Is there a bond in the 12oσ state of FH⁹⁺?

An electron in ℝ³ has H = −½Δ − 9/r_A − 1/r_B in atomic units, with A and B fixed R apart. In ξ = (r_A+r_B)/R and η = (r_B−r_A)/R, the level that becomes 12o in the united atom, 12oσ, has axial angular momentum m = 0, no node in ξ and 11 nodes in η. With its energy E(R), does W = E + 9/R have a well, or dip under its limit at infinite R?

Bounds are rounded outwards (lower ones down, upper ones up), with the well's depth rounded down and distances after "good to" up. The percentage comes from the printed numbers.

The levels 1sσ, 2pσ, … differ only in η nodes and never cross. At large R the first 11 go to A's n = 1 to 10 and B's n = 1, so 12oσ ends at −81/242 on A, with n = 11 and parabolic numbers n₁ = 0, n₂ = 10. There W ≈ −0.3347 + 8/R − 55/(3R²) − 9680/(27R³) (uncertified), which repels at long range through the charges 1 and 8 of the fragments.

With E = −2p²/R², 2r_Ar_B(H−E) is the sum of X = −∂(ξ²−1)∂ + p²(ξ²−1) − 10Rξ on ξ > 1 and Y = −∂(1−η²)∂ + p²(1−η²) − 8Rη on |η| < 1. X's lowest eigenvalue α and Y's twelfth β grow with p and cancel at the level, so 12oσ lies above a trial energy exactly when α + β > 0 there. On Laguerre and Legendre series, X and Y are diagonal plus a sum of squares. Dropping the squares beyond a cut gives exact floors under α and β, and zeroing the coefficients beyond it gives ceilings.
An uncertified scan of the curve suggests three distances, and their energies the trial value W = −0.1585, where p² = 4.5R + 0.07925R²:
R = 32, p² ≈ 225.15: α ≥ −301.91 and β ≥ 302.13, so α + β ≥ 0.22.
R = 34, p² ≈ 244.61: α ≤ −320.82 and β ≤ 320.74, so α + β ≤ −0.08.
R = 36, p² ≈ 264.71: α ≥ −339.74 and β ≥ 339.98, so α + β ≥ 0.24.
So W is under −0.1585 at 34 but above it at 32 and 36, and has a minimum between. Shorter cuts at N Laguerre and L Legendre terms show how many that takes:
N | L | W(32) ≥ | W(34) ≤ | W(36) ≥ | well? | time
2 | 17 | −0.69718 | −0.09040 | −1.06590 | undecided | 20 ms
3 | 19 | −0.50022 | −0.12445 | −0.77453 | undecided | 20 ms
3 | 21 | −0.27835 | −0.14594 | −0.50014 | undecided | 20 ms
3 | 24 | −0.16266 | −0.15663 | −0.21564 | undecided | 20 ms
3 | 27 | −0.15908 | −0.15862 | −0.15974 | undecided | 20 ms
4 | 30 | −0.15768 | −0.15876 | −0.15789 | yes | 20 ms

Closer triples narrow it. W(33.6) is at least 1.8×10⁻⁵ under W(33.4) and 6.2×10⁻⁶ under W(33.8). W(33.64) is at least 2.0×10⁻⁷ under W(33.62) and 4.1×10⁻⁸ under W(33.66). So a minimum lies within 0.02 of 33.64, where W ≤ −0.1588.

Here are more enclosures along 12oσ. The kinetic energy T, and W's slope, which the virial theorem gives as −(W+T)/R from unrounded values, are uncertified.
R | E | W + 81/242 | T | slope
20 | [−0.424, −0.423] | [0.360, 0.362] | 0.657 | −0.034
27 | [−0.4599, −0.4598] | [0.2081, 0.2083] | 0.435 | −0.011
33.6 | [−0.4267, −0.4266] | [0.1758, 0.1760] | 0.160 | −2.9×10⁻⁵
37.4 | [−0.3981, −0.3980] | [0.1772, 0.1774] | 0.157 | 1.9×10⁻⁵
42 | [−0.3796, −0.3795] | [0.1693, 0.1695] | 0.282 | −0.0028
54 | [−0.3634, −0.3633] | [0.1379, 0.1381] | 0.318 | −0.0022
84 | [−0.3501, −0.3500] | [0.0917, 0.0919] | 0.330 | −0.0010

To cover the gaps between these points, note that the product RE falls as R grows, with slope −T. So a floor under E at R keeps W ≥ −0.16 inwards as far as (RE + 9)/(−0.16):
E(37.4) ≥ −0.3981 gives RW ≥ −5.88894, good to 36.81.
E(36.81) ≥ −0.402 gives RW ≥ −5.79762, good to 36.24.
E(36.24) ≥ −0.4061 gives RW ≥ −5.717064, good to 35.74.
E(35.74) ≥ −0.4099 gives RW ≥ −5.649826, good to 35.32.
E(35.32) ≥ −0.4131 gives RW ≥ −5.590692, good to 34.95.
E(34.95) ≥ −0.416 gives RW ≥ −5.5392, good to 34.62.
E(34.62) ≥ −0.4186 gives RW ≥ −5.491932, good to 34.33.
E(34.33) ≥ −0.4209 gives RW ≥ −5.449497, good to 34.06.
E(34.06) ≥ −0.423 gives RW ≥ −5.40738, good to 33.8.
E(33.8) ≥ −0.4251 gives RW ≥ −5.36838, good to 33.56.
In all, 23 steps reach 0, the shortest 0.24 long at R = 33.8. W ≥ −0.15905 takes 54 steps (0.8 s). W ≥ −0.15884 takes 150 steps (2.3 s).

So the least W for R ≤ 37.4 is in [−0.15884, −0.1588], a gap of 2.8% of the depth 0.00141 that comes next. Leaving the well outwards costs at least 0.00141 hartree, as W(37.4) ≥ −0.15739. Its bottom is at least 0.17 above −81/242, so this well is only metastable.